A wire network of seven cells at flux 2/5 per square

· · · 1 2 3
4 5 5 1 2 6
4 5 5 5 · ·
7 5 · · · ·

Equal digits mark the unit squares of one cell, and thin wires follow the cells' outlines. With f = 2/5 flux quanta per square, bound the lowest eigenvalue λ of (−i d/ds − a)², where a is the vector potential along a wire and junctions are Kirchhoff. In a superconductor, λ sets the Little–Parks shift of Tc.

Bounds are rounded outwards (lower ones down, upper ones up). Percentages come from the printed bounds.

From the picture's lower left corner, the junctions are at A(4, 4), B(5, 4), C(1, 3), D(3, 3), E(5, 3), F(6, 3), G(4, 2), H(5, 2), I(0, 1), J(1, 1), K(1, 0). A ring of length P whose flux is δ from an integer costs at least (2πδ/P)². Share out each wire's kinetic energy among rings:

cells enclosed | wires | P | flux | level | share | share×level ≥
3 | BE BF EF | 4 | 2/5 | π²/25 | 1/2 | 0.1973
4 | CI CJ IJ | 6 | 4/5 | π²/225 | 1/2 | 0.0219
5 | CD CJ DG GK JK | 12 | 12/5 | π²/225 | 1/2 | 0.0219
7 | IJ IK JK | 4 | 2/5 | π²/25 | 1/2 | 0.1973
1, 2 | AB AD BE DG EH GH | 8 | 8/5 | π²/100 | 1/2 | 0.0493
2, 3, 6 | AB AG BF FH GH | 8 | 8/5 | π²/100 | 1/2 | 0.0493
1, 4, 5, 7 | AD AG CD CI GK IK | 16 | 22/5 | π²/400 | 1/2 | 0.0123

No wire's shares may exceed 1 in all, and each wire collects share×level from every ring through it. The phase θ is for later.

wire | cells beside it | ℓ | θ = 2πf∫x dy | share used | cost per probability
AB | 2 | 1 | 0 | 1 | 0.0493 + 0.0493 = 0.0986
AD | 1 | 2 | −12π/5 | 1 | 0.0493 + 0.0123 = 0.0616
AG | 1, 2 | 2 | −32π/5 | 1 | 0.0493 + 0.0123 = 0.0616
BE | 2, 3 | 1 | −4π | 1 | 0.1973 + 0.0493 = 0.2466
BF | 3 | 2 | −24π/5 | 1 | 0.1973 + 0.0493 = 0.2466
CD | 5 | 2 | 0 | 1 | 0.0219 + 0.0123 = 0.0342
CI | 4 | 3 | 0 | 1 | 0.0219 + 0.0123 = 0.0342
CJ | 4, 5 | 2 | −8π/5 | 1 | 0.0219 + 0.0219 = 0.0438
DG | 1, 5 | 2 | −12π/5 | 1 | 0.0219 + 0.0493 = 0.0712
EF | 3, 6 | 1 | 0 | 1/2 | 0.1973
EH | 2, 6 | 1 | −4π | 1/2 | 0.0493
FH | 6 | 2 | −24π/5 | 1/2 | 0.0493
GH | 2 | 1 | 0 | 1 | 0.0493 + 0.0493 = 0.0986
GK | 5 | 5 | −24π/5 | 1 | 0.0219 + 0.0123 = 0.0342
IJ | 4, 7 | 1 | 0 | 1 | 0.0219 + 0.1973 = 0.2192
IK | 7 | 2 | 0 | 1 | 0.1973 + 0.0123 = 0.2096
JK | 5, 7 | 1 | −4π/5 | 1 | 0.0219 + 0.1973 = 0.2192

The cheapest wire bounds the whole, so λ ≥ 0.0342, set by CD, CI and GK. From above, London's trial state has constant modulus. If its phase winds (1, 1, 0, 1, 2, 0, 0) times around the cells, its loop currents 2πj obey Kirchhoff's equations, with lengths as resistances and winding − flux as the source:

6j₁ − 2j₂ − 2j₅ = 1 − 4/5
−2j₁ + 6j₂ − j₃ − j₆ = 1 − 4/5
−j₂ + 4j₃ − j₆ = −2/5
6j₄ − 2j₅ − j₇ = 1 − 4/5
−2j₁ − 2j₄ + 12j₅ − j₇ = 2 − 12/5
−j₂ − j₃ + 4j₆ = −2/5
−j₄ − j₅ + 4j₇ = −2/5

Thus j ≈ (0.0185, −0.0056, −0.1352, 0.0021, −0.0390, −0.1352, −0.1092), and Σj×(right side) ≈ 0.1704. Times 4π², over the total length 31, this gives λ ≤ 0.2171. The windings (1, 1, 0, 1, 2, 1, 0) give the next-lowest value, 0.2430.

Solving on each wire gives an exact count. The levels below k² number Σ⌊kℓ/π⌋ plus the negative pivots of the Hermitian matrix with diagonal Σ cot kℓ and off-diagonals −Σexp(iθ)/sin kℓ.

Here every kℓ is below π, so only the pivots count.

k | pivots, A to K | count
0.3512 | 5.09, 4.98, 2.93, 2.10, 6.37, 3.82, 2.51, 1.96, 3.54, 1.47, 0.0026 | 0
0.3513 | 5.09, 4.98, 2.93, 2.10, 6.36, 3.82, 2.51, 1.95, 3.54, 1.46, −0.010 | 1

The count gives 0.123341 ≤ λ ≤ 0.123412. The rings reach 28% of that upper bound, and London's exceeds it by 76%.

The three methods at this and other fields:

flux f | rings' bound, best shares | λ | London's bound | windings
1/12 | 0.0268 | 0.0508 to 0.0509 | 0.0550 | (0, 0, 0, 0, 1, 0, 0)
1/6 | 0.0409 | 0.106 to 0.107 | 0.149 | (0, 1, 0, 0, 1, 0, 0)
1/4 | 0.0550 | 0.145 to 0.146 | 0.204 | (0, 1, 0, 1, 2, 0, 0)
1/3 | 0.0223 | 0.117 to 0.118 | 0.184 | (1, 1, 0, 1, 2, 0, 0)
2/5 | 0.0358 | 0.123341 to 0.123412 | 0.218 | (1, 1, 0, 1, 2, 0, 0)
5/12 | 0.0337 | 0.123 to 0.124 | 0.238 | (1, 1, 0, 1, 3, 0, 0)
1/2 | 0.0448 | 0.0856 to 0.0857 | 0.215 | (1, 1, 0, 1, 3, 1, 0)